Electrons at fillings 1/5, 2/5 and 3/5 of the lowest Landau level, with softened Coulomb repulsion

Spin-polarized electrons on the infinite plane are confined to the lowest Landau level, with ν particles per flux quantum. Lengths are in magnetic lengths ℓ, and energies in e²/ℓ. The Coulomb law is softened over a length 1.5. The pair potential is v(r) = 1/√(r² + 2.25), with transform v̂(k) = 2π exp(−1.5k)/k. We bound ε, the least interaction energy per particle less the uniform mean field, in this projected model.

Bounds are rounded outwards: lower ones and their terms down, and upper ones (the trial states' energies) up. Gaps and percentages come from the printed numbers.

The guiding centres Rⱼ have a structure factor s = ⟨|Σⱼ exp(ik·Rⱼ)|²⟩/N ≥ 0, averaged over angles and without the mean density's peak. Write x = k² and [f] = ∫s f exp(−x/2) dx. A particle has on average aₘ = 2ν − 2(−1)ᵐ + [Lₘ] ≥ 0 partners of relative angular momentum m, with Laguerre's Lₘ(x). The statistics make aₘ = 0 for even m. Pairs of holes can't be negative in number either, so aₘ ≥ 8 − 4/ν for odd m. With U = v̂/(4π), ε = ε₀ + [U]/2, where ε₀ = −½∫U exp(−x/2) dx = −0.25791, rounded down. Since s ≥ 0, any W ≤ U has [W] ≤ [U]. A certificate is a W whose moment the constraints bound from below. Interval arithmetic proves each inequality for all x > 0.

Those are the pair constraints. For three-fermion operators O, ⟨O†O + OO†⟩ ≥ 0 gives matrix conditions on the same unknowns. T2 is for a pair with odd m and a hole with angular momentum j about it, up to some m + j. Its diagonal is aₘ/4 + [ψ] ≥ 1, where ψ = 2(i!/(i + l)!) xˡ Lᵢ⁽ˡ⁾(x)² exp(−x/2), i = min(m, j) and l = |m − j|. T1 is for three particles, up to some total angular momentum, and starts with 3a₁ + a₃ ≥ 16 − 16/(3ν).

ν = 1/5.
W = 0.1026L₀ + 0.0438L₁ + 0.0157L₂ + 0.005L₃ = 0.1671 − 0.0902x + 0.0307x²/2 − 0.005x³/6 ≤ U

x | 0.5 | 1 | 1.8 | 4 | 7.6 | 10 | 15
U | 0.2448 | 0.1116 | 0.0498 | 0.0124 | 0.0029 | 0.0014 | 0.0004
W | 0.1257 | 0.0914 | 0.0496 | −0.0014 | 0.0024 | −0.0332 | −0.5447

So [W] = 0.139 − 0.3342ν + 0.0438a₁ + 0.005a₃, and ε ≥ −0.25791 + 0.03608 = −0.22183.

ν = 2/5.
W = 0.07226L₀ + 0.02465L₁ + 0.00757L₂ + 0.00216L₃ = 0.10664 − 0.04627x + 0.01405x²/2 − 0.00216x³/6 ≤ U

x | 0.5 | 1 | 2 | 2.8 | 4 | 7.2 | 10 | 15
U | 0.2448 | 0.1116 | 0.0424 | 0.0243 | 0.0124 | 0.0033 | 0.0014 | 0.0004
W | 0.0852 | 0.0670 | 0.0393 | 0.0243 | 0.0109 | 0.0033 | −0.0136 | −0.2218

So [W] = 0.026488 + 0.01817a₁ + 0.00216(3a₁ + a₃ − 8/3), and ε ≥ −0.25791 + 0.01324 = −0.24467.

ν = 3/5. Use the same certificate.

So [W] ≥ 0.01765 + 0.01817(a₁ − 4/3) + 0.00216(3a₁ + a₃ − 64/9), and ε ≥ −0.25791 + 0.00882 = −0.24909.

Upper bounds come from Hartree–Fock states. Uniform occupation gives νε₀, and each density wave adds its direct energy less its exchange.

State | ν = 1/5 | ν = 2/5 | ν = 3/5
uniform occupation | −0.0515 | −0.1031 | −0.1547
stripes | −0.1795 (period 5.4) | −0.2103 (period 4.5) | −0.2261 (period 4.5)
triangular Wigner crystal | −0.2052 | −0.2222 | −0.2341 (of holes)
triangular crystal of 2-particle bubbles | −0.1653 | −0.2146 | −0.2290 (of holes)

Optimized lower bounds follow, first from the pair constraints up to a given m, and last with one group of them left out.

Constraints | ν = 1/5 | ν = 2/5 | ν = 3/5 | Time
s ≥ 0 alone | −0.2580 | −0.2580 | −0.2580 | –
m ≤ 1 | −0.2343 | −0.2473 | −0.2509 | 0.05 s
m ≤ 3 | −0.2217 | −0.2461 | −0.2501 | 0.05 s
m ≤ 5 | −0.2177 | −0.2454 | −0.2496 | 0.06 s
m ≤ 7 | −0.2170 | −0.2454 | −0.2496 | 0.08 s
m ≤ 11 | −0.2170 | −0.2451 | −0.2494 | 0.08 s
m ≤ 15 | −0.2169 | −0.2451 | −0.2494 | 0.1 s
m ≤ 19 | −0.2168 | −0.2451 | −0.2494 | 0.2 s
pairs and T1 to 15 | −0.2168 | −0.2441 | −0.2487 | 0.3 s
pairs and T2 to 4 | −0.2168 | −0.2451 | −0.2494 | 0.2 s
pairs and T2 to 10 | −0.2165 | −0.2407 | −0.2465 | 0.6 s
pairs and T1 to 15 and T2 to 16 | −0.2157 | −0.2400 | −0.2460 | 1.8 s
m ≤ 19 without the statistics' zeros | −0.2168 | −0.2460 | −0.2500 | –
m ≤ 19 without aₘ ≥ 0 | −0.2464 | −0.2493 | −0.2494 | –
m ≤ 19 without hole pairs | – | – | −0.2522 | –

With gaps relative to the best trial state's gain over uniform occupation:
At ν = 1/5, −0.2157 ≤ ε ≤ −0.2052 (6.8%); T1 and T2 close 9.5% of the gap that pairs leave.
At ν = 2/5, −0.2400 ≤ ε ≤ −0.2222 (15%); T1 and T2 close 22% of the gap that pairs leave.
At ν = 3/5, −0.2460 ≤ ε ≤ −0.2341 (15%); T1 and T2 close 22% of the gap that pairs leave.

The first amplitudes at the relaxations' optima are uncertified, and 0 means under 0.0005.

m | 1 | 3 | 5 | 7
pseudopotential Vₘ | 0.347 | 0.252 | 0.206 | 0.178
ν = 1/5: aₘ with pair constraints | 0 | 0 | 0 | 0.83
with T1 and T2 | 0 | 0 | 0.36 | 1.08
in the best trial state | 0.01 | 0.17 | 0.71 | 1.38
ν = 2/5: aₘ with pair constraints | 0 | 2.05 | 4.30 | 0.19
with T1 and T2 | 0.08 | 2.88 | 1.87 | 0.85
in the best trial state | 0.59 | 2.01 | 2.12 | 1.28
ν = 3/5: aₘ with pair constraints | 1.33 | 2.70 | 4.20 | 1.46
with T1 and T2 | 1.38 | 3.25 | 2.58 | 1.90
in the best trial state | 1.72 | 2.67 | 2.74 | 2.19